Lowest subband of a wire with a stepped section with 200 meV barriers

In this cross-section the outer rectangles reach to infinity. The inner columns are 3, 5 and 4 nm wide, and the inner rows, from the top, 4, 3 and 8 nm high.

  1    2    3    4    5
  6   [7]  [8]  [9]  10
 11   12  [13] [14]  15
 16  [17] [18]  19   20
 21   22   23   24   25

Brackets mark the well material, with V = 0 and effective mass m = 0.2. Elsewhere V = 200 meV and m = 0.22. Bound the lowest level E of −∇·c∇ + V in the plane, where c = (38.1/m) meV·nm². Where is the coarse lower bound's slack?

Bounds are rounded outwards (lower ones down, upper ones up). Gaps come from the printed bounds.

In meV and nm, c = 190.5 in the well and 173.2 outside. Motion along any one column or row costs at least that line's one-dimensional lowest level ε.

line | well widths | ε ≥
column 1, 6, 11, 16, 21 | no well | 200
column 2, 7, 12, 17, 22 | 4 nm and 8 nm | 18.5
column 3, 8, 13, 18, 23 | 15 nm | 6.4
column 4, 9, 14, 19, 24 | 7 nm | 22.8
column 5, 10, 15, 20, 25 | no well | 200
row 1, 2, 3, 4, 5 | no well | 200
row 6, 7, 8, 9, 10 | 12 nm | 9.5
row 11, 12, 13, 14, 15 | 9 nm | 15.3
row 16, 17, 18, 19, 20 | 8 nm | 18.5
row 21, 22, 23, 24, 25 | no well | 200

With ε as the potential along the other axis, and the smaller c throughout, the adiabatic bound is E ≥ 19.8 by columns and 21.7 by rows. Hard walls around an 8×8 nm rectangle give E ≤ 190.5×π²/32 ≤ 58.8, already a bound state.

Hersch's method gives each shared border its own number p, and adds p∫ψ² over that border to the energy on one side and −p∫ψ² on the other, which changes nothing in total. Each rectangle then separates into intervals with these Robin coefficients at their ends (c∂ψ/∂n + pψ = 0), and E is at least the lowest rectangle's level. The table gives each interval's two coefficients and its ground state, with rounded constants and coordinates measured within the rectangle, and adds up the exact levels, each rounded down.

rectangle | x ends: ground state | y ends: ground state | level ≥
1 | (open, −132): exp(0.762x) | (−112, open): exp(−0.647y) | 200 − 100.7 − 72.5 = 26.8
2 | (132, −34): sin(0.157x + 0.20) | (−176, open): exp(−1.02y) | 200 + 4.2 − 178.9 = 25.3
3 | (34, 12): cos(0.212x − 0.75) | (−176, open): exp(−1.02y) | 200 + 7.8 − 178.9 = 28.9
4 | (−12, 122): sin(0.240(4−x) + 0.33) | (−178, open): exp(−1.03y) | 200 + 10.0 − 183.0 = 27.0
5 | (−122, open): exp(−0.704x) | (−122, open): exp(−0.704y) | 200 − 86.0 − 86.0 = 28.0
6 | (open, −190): exp(1.10x) | (92, 112): cos(0.455y − 0.86) | 200 − 208.5 + 35.8 = 27.3
7 | (190, −64): sinh(0.265x + 0.27) | (74, 176): sin(0.455(4−y) + 0.46) | −13.4 + 39.4 = 26.0
8 | (64, 16): cos(0.251x − 0.93) | (−12, 176): sin(0.265(4−y) + 0.28) | 11.9 + 13.3 = 25.2
9 | (−16, 180): sin(0.247(4−x) + 0.26) | (−10, 178): sin(0.274(4−y) + 0.29) | 11.6 + 14.3 = 25.9
10 | (−180, open): exp(−1.04x) | (0, 122): cos(0.294y) | 200 − 187.1 + 14.9 = 27.8
11 | (open, −114): exp(0.658x) | (−116, −92): cosh(0.757(3−y) − 0.87) | 200 − 75.1 − 99.2 = 25.7
12 | (114, −132): cosh(0.763x + 1.3) | (−92, −74): cosh(0.648(3−y) − 0.79) | 200 − 101.0 − 72.9 = 26.1
13 | (132, 38): sin(0.333x + 0.45) | (2, 12): cos(0.153y − 0.069) | 21.0 + 4.4 = 25.4
14 | (−38, 186): sinh(0.0162(4−x) + 0.017) | (100, 10): cos(0.367y − 0.96) | −0.1 + 25.7 = 25.6
15 | (−186, open): exp(−1.07x) | (154, 0): cos(0.387(3−y)) | 200 − 199.8 + 25.9 = 26.1
16 | (open, −180): exp(1.04x) | (122, 116): sin(0.292y + 0.39) | 200 − 187.1 + 14.7 = 27.6
17 | (180, −32): sin(0.236x + 0.24) | (184, 92): sin(0.289y + 0.29) | 10.5 + 15.9 = 26.4
18 | (32, 142): sin(0.327(5−x) + 0.41) | (178, −2): sin(0.166y + 0.18) | 20.3 + 5.2 = 25.5
19 | (−142, 78): cosh(0.821(4−x) + 0.62) | (20, −100): cosh(0.578y + 0.20) | 200 − 116.7 − 57.8 = 25.5
20 | (−78, open): exp(−0.450x) | (4, −154): cosh(0.889y + 0.026) | 200 − 35.2 − 137.0 = 27.8
21 | (open, −122): exp(0.704x) | (open, −122): exp(0.704y) | 200 − 86.0 − 86.0 = 28.0
22 | (122, 0): cos(0.364(3−x)) | (open, −184): exp(1.06y) | 200 + 23.0 − 195.5 = 27.5
23 | (0, 172): cos(0.262x) | (open, −178): exp(1.03y) | 200 + 11.9 − 183.0 = 28.9
24 | (−172, 172): exp(−0.993x) | (open, −20): exp(0.115y) | 200 − 170.9 − 2.4 = 26.7
25 | (−172, open): exp(−0.993x) | (open, −4): exp(0.0231y) | 200 − 170.9 − 0.1 = 29.0

Hence E ≥ 25.2, set by rectangle 8. Subdividing tightens this. Each row below uses the optimal p on its grid for the lower bound, and Rayleigh–Ritz with piecewise biquadratic functions for the upper one. Those end in exponential tails.

parts per inner side | per open side | numbers p | lower | upper | gap/upper | time
1 | 1 | 40 | 25.69 | 27.47 | 6.5% | 10 ms
2 | 2 | 180 | 26.41 | 27.11 | 2.6% | 40 ms
4 | 4 | 760 | 26.80 | 27.01 | 0.78% | 0.1 s
8 | 8 | 3120 | 26.934 | 26.984 | 0.19% | 0.7 s
16 | 17 | 13284 | 26.969 | 26.983 | 0.052% | 4.5 s

Against 26.983, the adiabatic 21.7 is 20% too low, Hersch's 25.2 is 6.6% too low, and the hard-wall value is 2.18 times as high.

With undivided rectangles, the best p makes all 25 levels equal, and their Lagrange multipliers act as probabilities. On the best trial state the 25 inequalities have a total slack of 26.983 − 25.69 ≈ 1.3. The shares, uncertified, are:

rectangle | multiplier | trial probability | slack
18 | 33.3% | 33.6% | 33.3%
13 | 22.7% | 22.6% | 21.4%
8 | 15.0% | 16.2% | 2.4%
17 | 10.4% | 9.4% | 9.7%
9 | 6.9% | 6.8% | 1.0%
14 | 7.4% | 6.5% | 5.0%
7 | 1.5% | 1.6% | 2.5%
19 | 0.9% | 1.1% | 19.2%
12 | 0.7% | 1.0% | 4.4%
the other 16 together | 1.2% | 1.2% | 1.1%